Bounding an observable with 2-RDM conditions: 7 electrons in 6 orbitals of the radical N=NC[O] with its N1–N2 bond stretched to 3.00 Å

The radical CH₃N₂O (SMILES N=NC[O], with its heavy atoms numbered from the left), with its N1–N2 bond stretched from 1.21 to 3.00 Å. Bond lengths in Å: N2–C 1.48. We keep 7 electrons in 6 localized ROHF/6-31G orbitals of the doublet, and freeze the other 24. Filled in the mean field: 1 = σ(N2–C), 2 = s(N2), 3 = p(N2). Half filled: 4 = p(O). Empty: 5 = p′(N2), 6 = σ*(N2–C).

H = Σ h_pq E_pq + ½ Σ (pq|rs)(E_pq E_rs − δ_qr E_ps), where E_pq = a_p†a_q + b_p†b_q, and a and b annihilate up and down electrons. Our bounds are for this finite model, defined by these rounded integrals, with h_pq = h_qp, (pq|rs) = (qp|rs) = (rs|pq) and all others zero. Repulsion integrals under 2 were replaced by their mean field. All energies are in millihartree.
h11 = −3899, h22 = −3821, h33 = −3526, h44 = −2054, h55 = −3596, h66 = −2820, h12 = −297, h13 = −23, h16 = −530, h23 = −8, h26 = −45, h36 = 15, h45 = 140, h56 = −1
(11|11) = 736, (11|22) = 489, (11|33) = 549, (11|44) = 289, (11|55) = 566, (11|66) = 653, (22|22) = 746, (22|33) = 630, (22|44) = 201, (22|55) = 658, (22|66) = 474, (33|33) = 659, (33|44) = 227, (33|55) = 616, (33|66) = 504, (44|44) = 754, (44|55) = 227, (44|66) = 320, (55|55) = 714, (55|66) = 525, (66|66) = 635
(12|12) = 23, (13|13) = 44, (15|15) = 39, (16|16) = 171, (23|23) = 109, (25|25) = 116, (26|26) = 42, (35|35) = 34, (36|36) = 24, (45|45) = 5, (46|46) = 2, (56|56) = 28
(11|12) = 39, (11|13) = 4, (11|16) = 50, (11|26) = 60, (11|36) = −3, (11|45) = −18, (22|12) = −11, (22|13) = −2, (22|16) = 149, (22|23) = −2, (22|26) = −59, (22|36) = −3, (22|45) = −32, (33|12) = 32, (33|16) = 143, (33|26) = 4, (33|36) = −2, (33|45) = −27, (44|12) = 2, (44|13) = 13, (44|16) = −50, (44|23) = 9, (44|26) = 22, (44|36) = −2, (44|45) = 28, (55|12) = 33, (55|16) = 153, (55|26) = 4, (55|36) = −2, (55|45) = −34, (66|12) = 19, (66|13) = 3, (66|16) = 12, (66|26) = 46, (66|36) = −3, (66|45) = −12
(12|16) = 26, (12|23) = −2, (12|26) = 25, (12|45) = −3, (13|16) = −2, (13|23) = 40, (13|36) = 27, (14|15) = −4, (14|25) = −4, (14|56) = −3, (15|24) = −3, (15|25) = 39, (15|46) = −2, (15|56) = 31, (16|26) = −15, (16|45) = −16, (23|36) = 22, (24|25) = −8, (24|56) = −2, (25|56) = 26, (26|45) = 2, (34|35) = −3

We want two-sided bounds on A = d6, the probability that σ*(N2–C) is doubly occupied, in the lowest doublet. Which conditions matter for it? The variational 2-RDM (two-electron reduced density matrix) lower bound, or bootstrap, is a semidefinite program. Its unknowns are the one- and two-body moments (expectation values), and it minimizes ⟨H⟩ under conditions that the true state meets. The moments that it finds, the minimizer, need not be those of any state. They can be taken real, and averaged over spin rotations. For an open shell, averaging over rotations makes the program smaller but the bound weaker. We start with the sum rules ⟨N⟩ = 7, ⟨E_pq N⟩ = 7⟨E_pq⟩ and ⟨S²⟩ = ¾, and with ⟨O†O⟩ ≥ 0 for every O that removes two electrons (the P condition), adds two (Q) or moves one (G). To bound A, we minimize ⟨A⟩ or ⟨−A⟩ instead, with the ceiling ⟨H⟩ ≤ −14742.48, which is just above the energy of CI in the configurations 221110, 221200, 021112, 121111, 211111, 111112, 201112 and 122110. We build several such CI states with the help of the exact eigenvector, and pick one with a small error. At each step we try further conditions, going on to larger ones, up to a limit, if none gains much. We shortlist them by their results, and from that list keep the cheapest that narrows the range at least two thirds as much as the best. Tables also give the gain in the energy bound.

For orbital 1, say, n1 = E11, m1 = 2 − n1, q1 = n1 − 1, S1 is its spin, and z1, s1 and d1 project on zero, single and double occupation. A configuration lists the number of electrons in each orbital. We compare with a trial state, here the lowest doublet eigenvector, at −14743.836. Its main configurations, with their weights rounded down, are 221110 95.2%, 221200 2.9%, 021112 0.89%, 121111 0.46%, 211111 0.10%, 111112 0.08%. Numbers are computed in floating point unless they are called proved. Proved bounds are rounded outwards. Unproved energies and gains can be off by 1 in their last digit, as we round them so that they add up. Working uses the printed numbers, an expectation value given without working uses the unrounded moments, and a 0 may be a small number rounded.

The trial state has ⟨A⟩ = 0.0106. Adding λA to H, made Hermitian, would change its energy by λ⟨A⟩ − ½χλ² to second order, with χ = 0.0127 per hartree. So actual states with a small extra energy g can shift ⟨A⟩ by about √(2χg). P, Q and G bound the energy by −14750.587, which is g = 8.107 below the ceiling, and that suggests a range of ±0.0143. Diagonalizing H + λA for all λ shows that actual doublet states within that g shift it by −0.0095 and +0.0193 at most.

Step 1. The range is 0.0023 to 0.0365, a width of 0.0342. We always look at the end that is further from the trial state's value. Here that is the upper end, the minimizer of ⟨−A⟩. We show a few of the moments, rounded, in units of 10⁻⁴. We mostly pick ones that differ a lot from the trial state's, or that A or a test below depends on.
moment | meaning | trial state | minimizer
d6 | σ*(N2–C) doubly occupied | 106 | 365
q4 | excess electrons in p(O) | 301 | 422
z1 | σ(N2–C) empty | 92 | 265
m1n6 | holes in σ(N2–C) times electrons in σ*(N2–C) | 436 | 1271
S3·S4 | spin correlation of p(N2) and p(O) | −4627 | −2970
S4·S5 | spin correlation of p(O) and p′(N2) | −5031 | −6423
E61² | a pair from σ(N2–C) to σ*(N2–C) | −1902 | −3070
Against the trial state, the minimizer changes the terms of H that move no electrons by +49.00. Among the others, it saves most on moving a pair from σ(N2–C) to σ*(N2–C) (−19.98), then an electron from σ(N2–C) to σ*(N2–C) (−10.96).

To find the numbered tests, we scan thousands of simple inequalities at the minimizer, and pick a few that it breaks, favouring short ones with a large estimated gain.

(1) An odd number of electrons in σ(N2–C), p(O) and σ*(N2–C) leaves a net spin. With Y = m1 − q4 − n6 and T = S1 + S4 + S6, Y + 2Tz is odd, so its square is at least 1, and averaging over rotations gives 3Y² + 4T² ≥ 3.
⟨Y²⟩ = ⟨1 + m1 + n6 + 2 z1 − s4 + 2 d6 − 2 m1q4 − 2 m1n6 + 2 q4n6⟩ = 10000 + 644 + 737 + 2(265) − 9577 + 2(365) − 2(−78) − 2(1271) + 2(−97) = 484
⟨T²⟩ = ⟨¾ s1 + ¾ s4 + ¾ s6 + 2 S1·S4 + 2 S1·S6 + 2 S4·S6⟩ = ¾(114) + ¾(9577) + ¾(7) + 2(−207) + 2(−4) + 2(−9) = 6833.5
⟨3Y² + 4T² − 3⟩ = 3(484) + 4(6833.5) − 30000 = −1214, which is impossible. The trial state gives 325.

(2) The spin of p(O) can couple to σ(N2–C) only while that holds one electron, and S1·S4 is −¾ in a singlet and ¼ in a triplet. So S1·S4 ≥ −¾ s1.
⟨¾ s1 + S1·S4⟩ = ¾(114) + (−207) = −121.5, which is impossible. The trial state gives 23.8.

(3) An orbital that is empty or doubly occupied acts as a spin ½ (Anderson's pseudospin), which adding a pair flips. W = ¼[(n1 − 1)(n4 − 1) + (E14² + E41²)] is a product of the pseudospins of σ(N2–C) and p(O). It is ¼ or −¾ if neither is singly occupied, and otherwise 0. So W ≤ ¼(1 − s4).
⟨¼(1 − s4) − W⟩ = ⟨¼ − ¼ q4 − ¼ s4 + ¼ m1q4 − ½ E41²⟩ = 2500 − ¼(422) − ¼(9577) + ¼(−78) − ½(12) = −25.25, which is impossible. The trial state gives 2.6.

Erdahl's T1 condition is ⟨O†O + OO†⟩ ≥ 0 for any sum O of products of three annihilators. The three-body terms cancel. T2 is like T1, but for products of a creator followed by two annihilators. T2′ extends T2 by letting each of its two squares add its own single annihilators, on any of the same orbitals, to O. Braces limit O to some orbitals. Three sets in braces give the orbitals for each of O's three factors. Doublet or quartet limits O to that spin. We can ask that a few orbitals have a positive reduced density matrix, with only the electron numbers and spins that the other orbitals can complete. Its higher moments are new unknowns, shared with any other condition on those orbitals. A triangle inequality says that the probabilities of an occupation pattern on three spin orbitals and of its opposite have a nonnegative sum. The Brillouin conditions are ⟨[H, E_pq]⟩ = 0, which holds in any eigenstate.
A condition's cost is its number of Lagrange multipliers: one for an equation or inequality, and r(r + 1)/2 for each spin block with r rows, which makes 2034 for P, Q and G.
To search for good orbitals for a type of condition, we estimate the gains of many choices for the end that we look at, solve with up to three of the most promising, and list the best for that end. Other candidates may just take the orbitals of a numbered test. In all we solve with 14 conditions, and list 10.
condition | cost | energy gain | least ⟨A⟩ | greatest ⟨A⟩ | width
(2) alone | 1 | 0.027 | 0.0023 | 0.0363 | 0.0340
(3) alone | 1 | 0.001 | 0.0023 | 0.0363 | 0.0340
density matrix of {1,4} | 15 | 0.032 | 0.0023 | 0.0360 | 0.0337
Brillouin conditions | 15 | 0.000 | 0.0023 | 0.0365 | 0.0342
(1) for every choice of orbitals | 20 | 0.181 | 0.0023 | 0.0362 | 0.0339
T2′ on {6}†{1,3}{3,6} | 97 | 0.202 | 0.0023 | 0.0343 | 0.0320
density matrix of {1,4,6} | 104 | 0.820 | 0.0024 | 0.0326 | 0.0302
quartet T1 | 210 | 0.261 | 0.0024 | 0.0359 | 0.0335
T1 on {1,2,3,6} | 220 | 1.724 | 0.0030 | 0.0335 | 0.0305
all triangle inequalities | 440 | 0.237 | 0.0023 | 0.0358 | 0.0335
The Brillouin conditions close 0% of the energy gap, and 0% of the range. We keep the density matrix of {1,4,6}.

Step 2. We look at the upper end, the minimizer of ⟨−A⟩.
moment | meaning | trial state | minimizer
d6 | σ*(N2–C) doubly occupied | 106 | 326
S3·S4 | spin correlation of p(N2) and p(O) | −4627 | −3079
S4·S5 | spin correlation of p(O) and p′(N2) | −5031 | −6521
S5·S6 | spin correlation of p′(N2) and σ*(N2–C) | −23 | 51
E61² | a pair from σ(N2–C) to σ*(N2–C) | −1902 | −3001

(4) While σ*(N2–C) holds one electron, the other orbitals have spin 0 or 1, to make ½ in all. Then S6·S = ½(S² + S6² − (S − S6)²) is ¾ or −¼. So S6·S ≤ ¾ s6.
⟨S6·S⟩ = ⟨¾ s6 + S1·S6 + S2·S6 + S3·S6 + S4·S6 + S5·S6⟩ = ¾(38) + (−3) + (−4) + 12 + (−1) + 51 = 83.5
⟨¾ s6 − S6·S⟩ = ¾(38) − 83.5 = −55, which is impossible. The trial state gives 40.

(5) W = 3 S4·S5 − 5 S3·S5 vanishes unless p′(N2) has an unpaired electron. If only orbital 4 has one too, W ≥ −9/4, and if only 3 has, W ≥ −5/4. If both have, W is −½ in the quartet and −3 or 4 in the doublets. So W ≥ −3 s5.
⟨3 s5 + 3 S4·S5 − 5 S3·S5⟩ = 3(9540) + 3(−6521) − 5(2365) = −2768, which is impossible. The trial state gives 1905.

We solve with 14 conditions, and list 8.
condition | cost | energy gain | least ⟨A⟩ | greatest ⟨A⟩ | width
(4) alone | 1 | 0.000 | 0.0024 | 0.0325 | 0.0301
(4) for every choice of orbitals | 6 | 0.005 | 0.0024 | 0.0325 | 0.0301
Brillouin conditions | 15 | 0.013 | 0.0024 | 0.0325 | 0.0301
T1 on {1,2,6} | 37 | 1.172 | 0.0028 | 0.0317 | 0.0289
density matrix of {1,3,6} | 104 | 0.744 | 0.0025 | 0.0302 | 0.0277
(5) for every choice of orbitals | 120 | 0.355 | 0.0026 | 0.0320 | 0.0294
quartet T2 on {2,4,6}†{1,4,6}{2,4,6} | 171 | 0.220 | 0.0024 | 0.0315 | 0.0291
T1 on {1,6}{1,2,3,6}{2,3,5,6} | 510 | 2.318 | 0.0032 | 0.0286 | 0.0254
We keep T1 on {1,6}{1,2,3,6}{2,3,5,6}.

Step 3. We look at the upper end, the minimizer of ⟨−A⟩.
moment | meaning | trial state | minimizer
d6 | σ*(N2–C) doubly occupied | 106 | 286
S3·S4 | spin correlation of p(N2) and p(O) | −4627 | −2766
S3·S6 | spin correlation of p(N2) and σ*(N2–C) | −19 | −58
S4·S5 | spin correlation of p(O) and p′(N2) | −5031 | −6597
E61² | a pair from σ(N2–C) to σ*(N2–C) | −1902 | −2752

(6) An odd number of electrons in p(N2) leaves a net spin. With Y = q3 and T = S3 + 2 S6, Y + 2Tz is odd, so 3Y² + 4T² ≥ 3.
⟨Y²⟩ = ⟨1 − s3⟩ = 10000 − 9938 = 62
⟨T²⟩ = ⟨¾ s3 + 3 s6 + 4 S3·S6⟩ = ¾(9938) + 3(34) + 4(−58) = 7323.5
⟨3Y² + 4T² − 3⟩ = 3(62) + 4(7323.5) − 30000 = −520, which is impossible. The trial state gives 424.

(7) The spin of σ*(N2–C) can't pair fully with p(N2) and p′(N2) at once. They have spin j ≤ 1, and its product with a spin ½ is at least −(j + 1)/2. So S6·(S3 + S5) ≥ −s6.
⟨s6 + S3·S6 + S5·S6⟩ = 34 + (−58) + (−40) = −64, which is impossible. The trial state gives 18.1.

We solve with 24 conditions, and list 10. From a long list like this one we also drop some at random, but never the best of all for that end.
condition | cost | energy gain | least ⟨A⟩ | greatest ⟨A⟩ | width
(6) alone | 1 | 0.104 | 0.0032 | 0.0280 | 0.0248
(7) alone | 1 | 0.366 | 0.0032 | 0.0273 | 0.0241
Brillouin conditions | 15 | 0.032 | 0.0032 | 0.0285 | 0.0253
(7) for every choice of orbitals | 60 | 0.366 | 0.0032 | 0.0273 | 0.0241
T1 on {4,5}{4,5}{1,3,5,6} | 111 | 0.870 | 0.0039 | 0.0271 | 0.0232
T1 on {1,3,4,5} | 220 | 0.750 | 0.0038 | 0.0275 | 0.0237
density matrix of {1,2,3,6} | 846 | 0.844 | 0.0034 | 0.0251 | 0.0217
density matrices of {1,2,3,6} and {1,2,4,6} | 1692 | 1.058 | 0.0036 | 0.0244 | 0.0208
all of T1 | 2695 | 1.637 | 0.0042 | 0.0247 | 0.0205
T2′ on {1,2,4,6}†{3,6}{1,2,4,5} | 3454 | 1.060 | 0.0037 | 0.0255 | 0.0218
We keep the density matrix of {1,2,3,6}.

Step 4. We look at the upper end, the minimizer of ⟨−A⟩.
moment | meaning | trial state | minimizer
d6 | σ*(N2–C) doubly occupied | 106 | 251
S3·S4 | spin correlation of p(N2) and p(O) | −4627 | −2729
S4·S5 | spin correlation of p(O) and p′(N2) | −5031 | −6740
E54 | an electron from p(O) to p′(N2) | −1972 | −2440
E61² | a pair from σ(N2–C) to σ*(N2–C) | −1902 | −2730

(8) This tests the amplitude for moving an electron from p(O) to p′(N2) with the T2 operators u = E35a4 and v = E35a5, writing (u,v) for ⟨u†v + vu†⟩.
(u,u) = ⟨½ − ½ q3q4 − ½ q3q5 + ½ q4q5 − 2 S3·S5⟩ = 5000 − ½(12) − ½(−29) + ½(−385) − 2(2388) = 40
(v,v) = ⟨½ − ½ s5 − ½ q3q5⟩ = 5000 − ½(9585) − ½(−29) = 222
(u,v) = ⟨−½ E54 + ½ E54n5 − ½ E54q3 − ½ E34E53⟩ = −½(−2440) + ½(221) − ½(−83) − ½(2060) = 342
For O = u − v, (O,O) = 40 + 222 − 2(342) = −422, which is impossible. The trial state gives 107.

(9) W = 8 S4·S5 + 5 S3·S4 vanishes unless p(O) has an unpaired electron. If only orbital 5 has one too, W ≥ −6, and if only 3 has, W ≥ −15/4. If both have, W is 13/4 in the quartet and −27/4 or ¼ in the doublets. So W ≥ −(27/4) s4.
⟨(27/4) s4 + 8 S4·S5 + 5 S3·S4⟩ = (27/4)(9618) + 8(−6740) + 5(−2729) = −2643.5, which is impossible. The trial state gives 2041.

We solve with 15 conditions, and list 10.
condition | cost | energy gain | least ⟨A⟩ | greatest ⟨A⟩ | width
T2 on {3}†{5}{4,5} | 7 | 0.617 | 0.0040 | 0.0242 | 0.0202
T1 on {3}{3,4}{3,5} | 11 | 0.640 | 0.0040 | 0.0241 | 0.0201
Brillouin conditions | 15 | 0.012 | 0.0034 | 0.0250 | 0.0216
density matrix of {3,4,5} | 104 | 0.690 | 0.0041 | 0.0240 | 0.0199
T2′ on {3,4}†{5}{3,4} | 115 | 0.654 | 0.0041 | 0.0241 | 0.0200
T2 on {3,4,5} | 423 | 0.649 | 0.0040 | 0.0241 | 0.0201
T2′ on {3,4,5}†{3,4}{3,5} | 423 | 0.668 | 0.0041 | 0.0240 | 0.0199
density matrix of {3,4,5,6} | 846 | 0.950 | 0.0041 | 0.0230 | 0.0189
T1 on {1,3,4,5,6} | 875 | 0.999 | 0.0043 | 0.0232 | 0.0189
all of T1 | 2695 | 1.385 | 0.0046 | 0.0221 | 0.0175
We keep the density matrix of {3,4,5,6}.

Step 5. We look at the upper end, the minimizer of ⟨−A⟩.
moment | meaning | trial state | minimizer
d6 | σ*(N2–C) doubly occupied | 106 | 230
m1 | holes in σ(N2–C) | 247 | 451
n6 | electrons in σ*(N2–C) | 273 | 514
q4 | excess electrons in p(O) | 301 | 352
E61² | a pair from σ(N2–C) to σ*(N2–C) | −1902 | −2634

(10) W = ¼[(n2 − 1)(n4 − 1) + (E24² + E42²)] is a product of the pseudospins of s(N2) and p(O). It is ¼ or −¾ if neither is singly occupied, and otherwise 0. So W ≤ ¼(1 − s4).
⟨¼(1 − s4) − W⟩ = ⟨¼ − ¼ q4 − ¼ s4 + ¼ m2q4 − ½ E42²⟩ = 2500 − ¼(352) − ¼(9646) + ¼(−4) − ½(3) = −2, which is impossible. The trial state gives 0.9.

We solve with 22 conditions, and list 10.
condition | cost | energy gain | least ⟨A⟩ | greatest ⟨A⟩ | width
density matrix of {2,4} | 15 | 0.029 | 0.0042 | 0.0230 | 0.0188
Brillouin conditions | 15 | 0.047 | 0.0042 | 0.0228 | 0.0186
(10) for every choice of orbitals | 30 | 0.029 | 0.0042 | 0.0230 | 0.0188
T2 on {1,6}†{4,5}{1,4,5,6} | 355 | 0.329 | 0.0043 | 0.0220 | 0.0177
T2 on {1,2,6}†{4,5}{1,4,5,6} | 786 | 0.461 | 0.0043 | 0.0216 | 0.0173
density matrix of {1,4,5,6} | 846 | 0.837 | 0.0047 | 0.0208 | 0.0161
T2 on {1,2,6}†{1,4,5}{4,5,6} | 1074 | 0.462 | 0.0043 | 0.0216 | 0.0173
T2′ on {1,2,6}†{4,5}{1,4,5,6} | 1201 | 0.474 | 0.0043 | 0.0215 | 0.0172
all of T1 | 2695 | 0.785 | 0.0047 | 0.0209 | 0.0162
T2′ on {1,2,3,5,6} | 10455 | 1.216 | 0.0049 | 0.0192 | 0.0143
We keep T2′ on {1,2,3,5,6}.

For comparison, we add whole conditions to P, Q and G in place of ours.
condition | cost | energy gap | width | width with the Brillouin conditions too
all of T1 | 2695 | 2.411 | 0.0227 | 0.0227
all of T2′ | 30201 | 0.111 | 0.0123 | 0.0123

For the member of the multiplet with Sz = S, which S₊ annihilates, instead of the average over rotations, P, Q and G alone would cost 5772 and leave an energy gap of 3.621.

For the conditions that we kept, the Lagrange multipliers write A and −A as constants plus terms with nonnegative expectation values (sum-of-squares certificates, too long to print). Rounding them and the trial state, checking in exact arithmetic and rounding the result outwards proves 0.0048 ≤ ⟨A⟩ ≤ 0.0193.